The vertical singlet–triplet gap of HBBH, by partitioning

HBBH is linear, in the order H–B–B–H along z. It has B–H = 1.19 Å and B–B = 1.52 Å. Ĥ is the Coulomb Hamiltonian of 8 electrons (4 more are frozen) in 9 orbitals: 2σg² 2σu² 3σg² 1πu² of Hartree–Fock (ROHF) in cc-pVDZ, and the lowest 4 of the 5 virtual combinations closest to the STO-3G space. Its rounded integrals define a finite-basis problem, not the continuum one. Energies are in mEh, with totals counted from E(ROHF) = −50.423 Eh. The spin-averaged Fock levels are 2σg −709 (81% on B), 2σu −608 (51% on B), 3σg −529 (66% on B), 1πu −135 (100% on B), 1πg 322 (100% on B), 3σu 455 (67% on B) and 4σg 645 (53% on B). Percentages are uncertified weights of orbitals on sets of like atoms and, below, of vectors in excitations i → a of the ROHF determinant (only the largest are listed). The active orbitals are then relaxed to minimize the mean energy of the two states below (CASSCF), and keep their names.

Bound G = E(triplet) − E(singlet) between the lowest states of each spin in these orbitals (labels in D₂h), from growing sets of perturbatively selected configurations. Bounds are rounded outwards. Widths are taken from the printed bounds; other table entries, intermediate steps and diagnostics use unrounded values.

As an exception, the bounds on G come from the printed bounds on the two energies. The Ritz bound U is rounded up.

Each set starts from the heaviest configuration in its spin's lowest state, as found by an untimed diagonalization. The kept configurations give a Ritz bound U, with residual r. Replacing Ĥ's block among the others by anything smaller gives a lower bound, as a small Schur complement. Two choices are a flat floor q, and a scaled diagonal U + κ(D − U), with D each configuration's mean energy. The best q and κ are found from that whole block, and proved by Cholesky factorizations. For small r, the scaled bound is usually about U − e₂/κ, where e₂ = Σr²/(D − U) is the second-order correction.

The singlet (748 ¹Ag states) starts from another filling of 1πu². Left outside is a state that is 93% other fillings of 1πu², too low for a useful κ. With a residual norm of 274.72 and q = −20, the flat bound is 14.30 − √(34.30² + 274.72²) ≈ −262.6.
kept | ms | U | ‖r‖ | q | flat bound | e₂ | κ | scaled bound | state that limits κ
1 | 150 | 48.6 | 275 | −20 | −262.6 | – | – | – | 93% other fillings of 1πu²
5 | 320 | 16.2 | 233 | 365 | −109.8 | 37.5 | 0.43 | −77.4 | 40% 3σg² → 1πu²
19 | 310 | −6.7 | 160 | 377 | −102.3 | 15.8 | 0.45 | −60.5 | 36% 3σg² → 1πu²
60 | 290 | −21.3 | 92.3 | 629 | −45.3 | 4.36 | 0.54 | −34.2 | 34% 2σu 3σg → 1πu 1πg
153 | 320 | −25.5 | 45.8 | 770 | −28.6 | 0.844 | 0.59 | −27.1 | 5.4% 2σu² 3σg → 1πg² 4σg
337 | 530 | −26.411 | 13.0 | 786 | −26.637 | 0.0602 | 0.65 | −26.509 | 42% 3σg² → 1πg²
With 153 kept, the scaled bound is 0.63 under the uncertified −26.472, and the flat one 2.1. Plain U − e₂ is no bound: with 5 kept it gives −21.3, above that −26.472.

The triplet (940 ³B₁g states) starts from ROHF's occupations. Its largest second-order terms are 10.4 (1πu² → 1πg²), 7.27 (2σu 3σg → 3σu 4σg) and 6.98 (2σg 1πu → 1πg 3σu). With a residual norm of 256.50 and q = 445, the flat bound is 223.12 − √(221.88² + 256.50²) ≈ −116.1.
kept | ms | U | ‖r‖ | q | flat bound | e₂ | κ | scaled bound | state that limits κ
1 | 550 | 1.3 | 256 | 445 | −116.1 | 55.3 | 0.55 | −85.9 | 17% 3σg → 4σg
11 | 620 | −14.9 | 230 | 528 | −107.9 | 38.7 | 0.57 | −80.8 | 20% 2σu → 3σu
23 | 590 | −31.2 | 173 | 540 | −81.1 | 21.6 | 0.59 | −67.0 | 18% 3σg 1πu → 1πg 3σu
69 | 500 | −51.1 | 74.8 | 751 | −59.1 | 2.96 | 0.65 | −56.2 | 16% 2σu² → 1πg²
182 | 680 | −53.2 | 46.7 | 780 | −56.2 | 0.931 | 0.68 | −54.8 | 19% 3σg² → 1πg²
424 | 1200 | −54.07 | 23.0 | 828 | −54.73 | 0.202 | 0.75 | −54.36 | 13% 3σg² → 1πg²
With 182 kept, the scaled bound is 0.52 under the uncertified −54.278, and the flat one 1.9. Plain U − e₂ is no bound: with 1 kept it gives −54.0, above that −54.278. Ignoring the signs outside the kept 182, as Gershgorin's discs do, would cut κ from 0.68 to 0.01.

Factorizations show that no other symmetry of either spin in this space falls below its bound. Row by row, with the better lower bound, G lies in [−134.5, 263.9], [−97.0, 62.5], [−60.3, 29.3], [−34.9, −16.9], [−29.3, −26.1] and [−27.949, −27.561]. The last is [−0.761, −0.749] eV, with a width of 1.4% of the uncertified |G| = 27.81 mEh. In this space the triplet is lower, as row 4 is the first to show.

Varying B–B, with new orbitals and about 45% kept:
B–B | singlet | energy | triplet | energy | G
1.30 Å | ¹Ag, 95% other fillings of 1πu² | [29.125, 29.187] | ³B₁g, 96% ROHF's occupations | [−4.55, −4.39] | [−33.737, −33.515]
1.52 Å | ¹Ag, 94% other fillings of 1πu² | [−26.509, −26.411] | ³B₁g, 95% ROHF's occupations | [−54.36, −54.07] | [−27.949, −27.561]
1.80 Å | ¹Ag, 91% other fillings of 1πu² | [−1.53, −1.37] | ³B₁g, 93% ROHF's occupations | [−23.36, −23.04] | [−21.99, −21.51]
2.10 Å | ¹Ag, 85% other fillings of 1πu² | [55.32, 55.85] | ³B₁g, 89% ROHF's occupations | [40.18, 40.59] | [−15.67, −14.73]
2.40 Å | ¹Ag, 76% other fillings of 1πu² | [105.8, 110.0] | ³B₁g, 82% ROHF's occupations | [100.73, 101.14] | [−9.27, −4.66]

So G rises at each step from 1.30 Å to 2.40 Å.